Limits on short-range order in an alloy on the close-packed bilayer

The infinite close-packed bilayer consists of the integer points (x, y, z) with z = 0 or 1 and x − y ≡ z mod 3, with metric R² = x² + xy + y² + 2z². A fraction θ of the sites hold solute atoms (n = 1), and the rest host atoms (n = 0). Each symmetry class of pairs has a mean P = ⟨nᵢnⱼ⟩ and a Warren–Cowley parameter α = (P − θ²)/(θ − θ²).

class | R² | example | pairs per site
1 | 3 | (0,0,0) to (1,1,0), Δz = 0 | 3
1′ | 3 | (0,0,0) to (1,0,1), Δz = ±1 | 3/2
2 | 6 | (0,0,0) to (0,2,1) | 3/2
3 | 9 | (0,0,0) to (3,0,0), Δz = 0 | 3

Bound α₃ from both sides, over all arrangements with (θ, α₁, α₁′, α₂) = (1/3, 0.2, −0.35, −0.4), (1/4, 0.05, 0.3, 0.35), (1/2, −0.25, −0.35, 0.6), (1/4, −0.25, −0.3, 0.5) or (1/3, 0.15, −0.2, −0.5).

An inequality that holds in every state of a small cluster can be averaged over all the cluster's symmetry images. That makes it a linear constraint on the moments (θ, P₁, P₁′, P₂, P₃) in any configuration, periodic or not. Below, a, b, c, … are the values on a cluster's sites, in order, and brackets give the classes of their pairs. Coexisting domains of periodic structures attain any weighted mean of their moments.

For (1/3, 0.2, −0.35, −0.4), P = (1 + 2α)/9.
Trivially P₁ ≥ 0, so α₁ ≥ −1/2. Let I be solute atoms only where x ≡ 0 mod 3 (6-site cell), with moments (1/3, 0, 1/9, 1/9, 1/3). Pure I attains it.
On the pair a (0,0,0), b (1,1,0) [in class 1], L₁ = ⟨a(1−b)⟩ = θ − P₁ ≥ 0.
P₁ = θ − L₁ ≤ 1/3, so α₁ ≤ 1. Let II be the pure host, with moments (0, 0, 0, 0, 0). Let III be the pure solute, with moments (1, 1, 1, 1, 1). The mixture (2/3) II + (1/3) III attains it.

Now fix α₁ = 0.2, so that P₁ = 7/45.
Trivially P₁′ ≥ 0, so α₁′ ≥ −1/2. Let IV be solute atoms only where y + 2z ≡ 0 mod 4 (8-site cell), with moments (1/4, 0, 0, 1/6, 1/12). Let V be solute atoms only at (1,−2,0), (−1,−1,0), (−3,0,0), (0,0,0), (−2,1,0), (−1,2,0), (−2,−3,1), (4,−3,1), (5,−2,1), (3,−1,1), (2,1,1), (3,2,1), (1,3,1), (4,3,1), (2,4,1), (5,4,1), (−3,5,1), (0,5,1), with periods (9,0,0), (0,9,0) (54-site cell), with moments (1/3, 5/27, 0, 0, 5/54). Let VI be solute atoms only at (2,−1,0), (0,0,0), (3,0,0), (4,1,0), (2,2,0), (1,4,0), (7,0,1), (−4,1,1), (8,1,1), (0,2,1), (1,6,1), (0,8,1), with periods (3,3,0), (−6,9,0) (30-site cell), with moments (2/5, 2/9, 0, 7/45, 1/9). The mixture (16/75) IV + (13/25) V + (4/15) VI attains it.
On the equilateral triangle a (0,0,0), b (1,1,0), c (1,0,1) [ab in class 1; ac, bc in 1′], the integer N = a+b−c has ⟨N⟩ = θ and ⟨N²⟩ = 3θ + 2P₁ − 4P₁′, so N(N−1) ≥ 0 gives L₂ = θ + P₁ − 2P₁′ ≥ 0.
P₁′ = (θ + P₁ − L₂)/2 ≤ 11/45, so α₁′ ≤ 3/5. Let VII be solute atoms only where x + y + z ≡ 0 mod 2 (4-site cell), with moments (1/2, 1/6, 1/3, 0, 1/6). The mixture (2/5) II + (8/15) VII + (1/15) III attains it.

Now fix α₁′ = −0.35, so that P₁ = 7/45 and P₁′ = 1/30.
Trivially P₂ ≥ 0, so α₂ ≥ −1/2. Let VIII be solute atoms only at (0,0,0), (2,1,1), with periods (2,2,0), (−2,4,0) (8-site cell), with moments (1/4, 0, 1/12, 0, 0). Let IX be solute atoms only where 4x − y ≡ 0, 1, 7, 12 mod 18 (12-site cell), with moments (1/3, 1/18, 1/9, 0, 1/18). The mixture (2/21) VIII + (3/35) IX + (27/35) V + (1/21) VII attains it.
On (0,0,0), (1,1,0), (0,2,1) [ab in 1; bc in 1′; ac in 2], (b+c−a)(b+c−a−1) ≥ 0 gives L₃ = θ − P₁ + P₁′ − P₂ ≥ 0.
P₂ = θ − P₁ + P₁′ − L₃ ≤ 19/90, so α₂ ≤ 9/20. Let X be solute atoms only at (0,0,0), (0,2,1), with periods (2,2,0), (−2,4,0) (8-site cell), with moments (1/4, 0, 0, 1/4, 0). Let XI be solute atoms only where x + y ≡ 0 mod 2 (4-site cell), with moments (1/2, 1/6, 1/6, 1/2, 1/6). Let XII be solute atoms only where z ≡ 1 mod 2 (2-site cell), with moments (1/2, 1/2, 0, 0, 1/2). The mixture (1/9) II + (4/9) X + (1/5) XI + (11/45) XII attains it.

Now fix α₂ = −0.4, so that P₁ = 7/45, P₁′ = 1/30 and P₂ = 1/45.
On the centred triangle a (0,0,0), b (3,0,0), c (1,1,0), d (0,3,0) [ac, bc, cd in 1; ab, ad, bd in 3], N = a+b−c+d has ⟨N⟩ = 2θ and ⟨N²⟩ = 4θ − 6P₁ + 6P₃, so N(N−1) ≥ 0 gives L₄ = θ − 3P₁ + 3P₃ ≥ 0.
P₃ = (3P₁ + L₄ − θ)/3 ≥ 2/45, so α₃ ≥ −3/10. Let XIII be solute atoms only at (1,−2,0), (−3,0,0), (0,0,0), (−2,1,0), (−1,2,0), (0,6,0), (3,−1,1), (4,0,1), (2,1,1), (5,1,1), (3,2,1), (1,3,1), with periods (8,−4,0), (1,7,0) (40-site cell), with moments (3/10, 3/20, 0, 0, 1/20). Let XIV be solute atoms only where x − y ≡ 0, 4 mod 9 (6-site cell), with moments (1/3, 1/9, 0, 1/9, 0). Let XV be solute atoms only at (0,0,0), (2,2,0), (1,4,0), (1,0,1), (2,1,1), (0,5,1), with periods (3,3,0), (−3,6,0) (18-site cell), with moments (1/3, 1/9, 1/9, 0, 0). Let XVI be solute atoms only where x − y − 2z ≡ 0, 2 mod 5 (10-site cell), with moments (2/5, 4/15, 0, 1/15, 2/15). The mixture (4/15) XIII + (3/25) XIV + (3/10) XV + (9/50) V + (2/15) XVI only reaches −57/200.
On (0,0,0), (3,0,0), (1,0,1) [ac in 1′; bc in 2; ab in 3], (b+c−a)(b+c−a−1) ≥ 0 gives L₅ = θ − P₁′ + P₂ − P₃ ≥ 0.
P₃ = θ − P₁′ + P₂ − L₅ ≤ 29/90, so α₃ ≤ 19/20. Let XVII be solute atoms only where 3x + z ≡ 0 mod 9 (6-site cell), with moments (1/6, 0, 0, 0, 1/6). Let XVIII be solute atoms only where 3x + z ≡ 1, 4 mod 9 (6-site cell), with moments (1/3, 1/6, 0, 0, 1/3). The mixture (1/5) XVII + (1/5) I + (2/5) XVIII + (1/30) VII + (1/6) XII attains it. These bounds on α₃ span 83% of a lone pair's range, −1/2 to 1.

For (1/4, 0.05, 0.3, 0.35), P = (1 + 3α)/16, so P₁ = 23/320, P₁′ = 19/160 and P₂ = 41/320.
Trivially P₃ ≥ 0, so α₃ ≥ −1/3. Let XIX be solute atoms only at (0,0,0), (2,2,0), (1,4,0), (4,0,1), (5,1,1), (0,2,1), with periods (3,3,0), (−3,6,0) (18-site cell), with moments (1/3, 1/9, 0, 2/9, 0). Let XX be solute atoms only where x − y ≡ 0, 7 mod 9 (6-site cell), with moments (1/3, 1/9, 1/9, 2/9, 0). Let XXI be solute atoms only at (2,−1,0), (0,0,0), (4,1,0), (0,−1,1), (1,0,1), (5,1,1), with periods (3,3,0), (−3,6,0) (18-site cell), with moments (1/3, 1/9, 2/9, 1/9, 0). The mixture (69/320) II + (11/80) X + (9/320) XIX + (27/160) XX + (9/20) XXI attains it.
On the sites of L₅, (a−b+c)(a−b+c−1) ≥ 0 gives L₆ = θ + P₁′ − P₂ − P₃ ≥ 0.
P₃ = θ + P₁′ − P₂ − L₆ ≤ 77/320, so α₃ ≤ 19/20. The mixture (249/640) II + (81/160) I + (9/320) XI + (3/160) XII + (37/640) III attains it. These bounds on α₃ span 96% of a lone pair's range, −1/3 to 1.

For (1/2, −0.25, −0.35, 0.6), P = (1 + α)/4, so P₁ = 3/16, P₁′ = 13/80 and P₂ = 2/5.
On a (2,−1,0), b (0,0,0), c (3,0,0), d (1,1,0), e (1,0,1) [ab, ac, ad, bd, cd in 1; ae, be, de in 1′; ce in 2; bc in 3], N = a+b+c+d+e has ⟨N⟩ = 5θ and ⟨N²⟩ = 5θ + 10P₁ + 6P₁′ + 2P₂ + 2P₃, so (N−2)(N−3) ≥ 0 gives L₇ = 3 − 10θ + 5P₁ + 3P₁′ + P₂ + P₃ ≥ 0.
P₃ = 10θ + L₇ − 3 − 5P₁ − 3P₁′ − P₂ ≥ 7/40, so α₃ ≥ −3/10. Let XXII be solute atoms only where 4x − y ≡ 0, 1, 3, 7, 10, 13, 15 mod 21 (14-site cell), with moments (1/2, 3/14, 1/7, 2/7, 3/14). Let XXIII be solute atoms only where 4x − y ≡ 0, 1, 3, 7, 10, 12 mod 18 (12-site cell), with moments (1/2, 2/9, 1/6, 2/9, 1/6). The mixture (3/5) XI + (7/40) XXII + (9/40) XXIII attains it.
P₃ = θ + P₁′ − P₂ − L₆ ≤ 21/80, so α₃ ≤ 1/20. Let XXIV be solute atoms only where y + 2z ≡ 0, 1 mod 4 (8-site cell), with moments (1/2, 1/6, 1/6, 1/3, 1/3). The mixture (1/160) II + (9/20) XXIV + (39/80) XI + (1/20) XII + (1/160) III attains it. These bounds on α₃ span 18% of a lone pair's range, −1 to 1.

For (1/4, −0.25, −0.3, 0.5), P = (1 + 3α)/16, so P₁ = 1/64, P₁′ = 1/160 and P₂ = 5/32.
On a (0,0,0), b (1,1,0), c (−1,2,0), d (2,2,0), e (0,3,0), f (1,0,1), g (−1,1,1), k (2,1,1), l (0,2,1), m (1,3,1), add these lines, whose means follow the arrows:
  −(a + c + d + e + f + g + k + m) − 2(b + l) → −12θ
  ab + ac + bc + bd + be + ce + de + fg + fk + fl + gl + kl + km + lm → 14P₁
  2bl + af + ag + bf + bk + cg + cl + dk + dm + el + em → 12P₁′
  al + bg + bm + dl → 4P₂
  ae + cd + fm + gk → 4P₃
Over 2¹⁰ states the least sum is −2, so L₈ = 1 − 6θ + 7P₁ + 6P₁′ + 2P₂ + 2P₃ ≥ 0.
P₃ = (6θ + L₈ − 1 − 7P₁ − 6P₁′ − 2P₂)/2 ≥ 13/640, so α₃ ≥ −9/40. Let XXV be solute atoms only at (0,0,0), (3,3,0), (2,1,1), (−3,2,1), with periods (−2,4,0), (9,0,0) (24-site cell), with moments (1/6, 0, 0, 0, 0). The mixture (9/64) XXV + (39/160) IV + (2/5) X + (3/40) VIII + (9/64) XIV attains it.
P₃ = θ + P₁′ − P₂ − L₆ ≤ 1/10, so α₃ ≤ 1/5. The mixture (9/80) XVII + (27/40) IV + (3/20) X + (9/160) XVIII + (1/160) III attains it. These bounds on α₃ span 32% of a lone pair's range, −1/3 to 1.

For (1/3, 0.15, −0.2, −0.5), P = (1 + 2α)/9, so P₁ = 13/90, P₁′ = 1/15 and P₂ = 0.
On a (1,−2,0), b (−1,−1,0), c (2,−1,0), d (0,0,0), e (3,0,0), f (−2,1,0), g (1,1,0), k (−1,2,0), l (2,2,0), m (−3,3,0), o (0,3,0), p (−2,4,0), r (0,−1,1), s (1,0,1), t (−1,1,1), u (2,1,1), v (0,2,1), w (−2,3,1), add:
  2(d + g + k) − 2(a + b + e + l + m + p + r + u + w) → −12θ
  rs + rt + su + tw + uv + vw − (ad + bd + eg + gl + km + kp) − 2(cd + cg + df + dg + dk + fk + gk + go + ko + st + sv + tv) → −24P₁
  2(cs + ft + ov) + ar + br + eu + lu + mw + pw − (ds + dt + gs + gv + kt + kv) → 6P₁′
  3(as + bt + es + lv + mt + pv) + 2(dv + gt + ks) + cr + cu + fr + fw + ou + ow → 30P₂
  4(ck + do + fg) + 2(af + bc + cl + eo + fp + mo) + ag + bk + de + dm + gp + kl → 30P₃
  2(ae + bm + lp) − 2(cf + co + fo) → 0, in a further class 4, with R² = 12
  au + bw + er + lw + mr + pu − (av + bv + et + lt + ms + ps) → 0, in a further class 5, with R² = 15
Over 2¹⁸ states the least sum is −6, so L₉ = 1 − 2θ − 4P₁ + P₁′ + 5P₂ + 5P₃ ≥ 0.
P₃ = (2θ + 4P₁ + L₉ − 1 − P₁′ − 5P₂)/5 ≥ 8/225, so α₃ ≥ −17/50. Let XXVI be solute atoms only where x − y ≡ 0, 3, 10, 13 mod 18 (12-site cell), with moments (1/3, 2/9, 0, 0, 1/9). The mixture (3/5) XV + (3/10) V + (1/10) XXVI only reaches −13/40.
P₃ = θ − P₁′ + P₂ − L₅ ≤ 4/15, so α₃ ≤ 7/10. The mixture (4/15) XVII + (7/15) XVIII + (1/5) VII + (1/15) XII attains it. These bounds on α₃ span 69% of a lone pair's range, −1/2 to 1.

The searches whose results were kept took 2 s.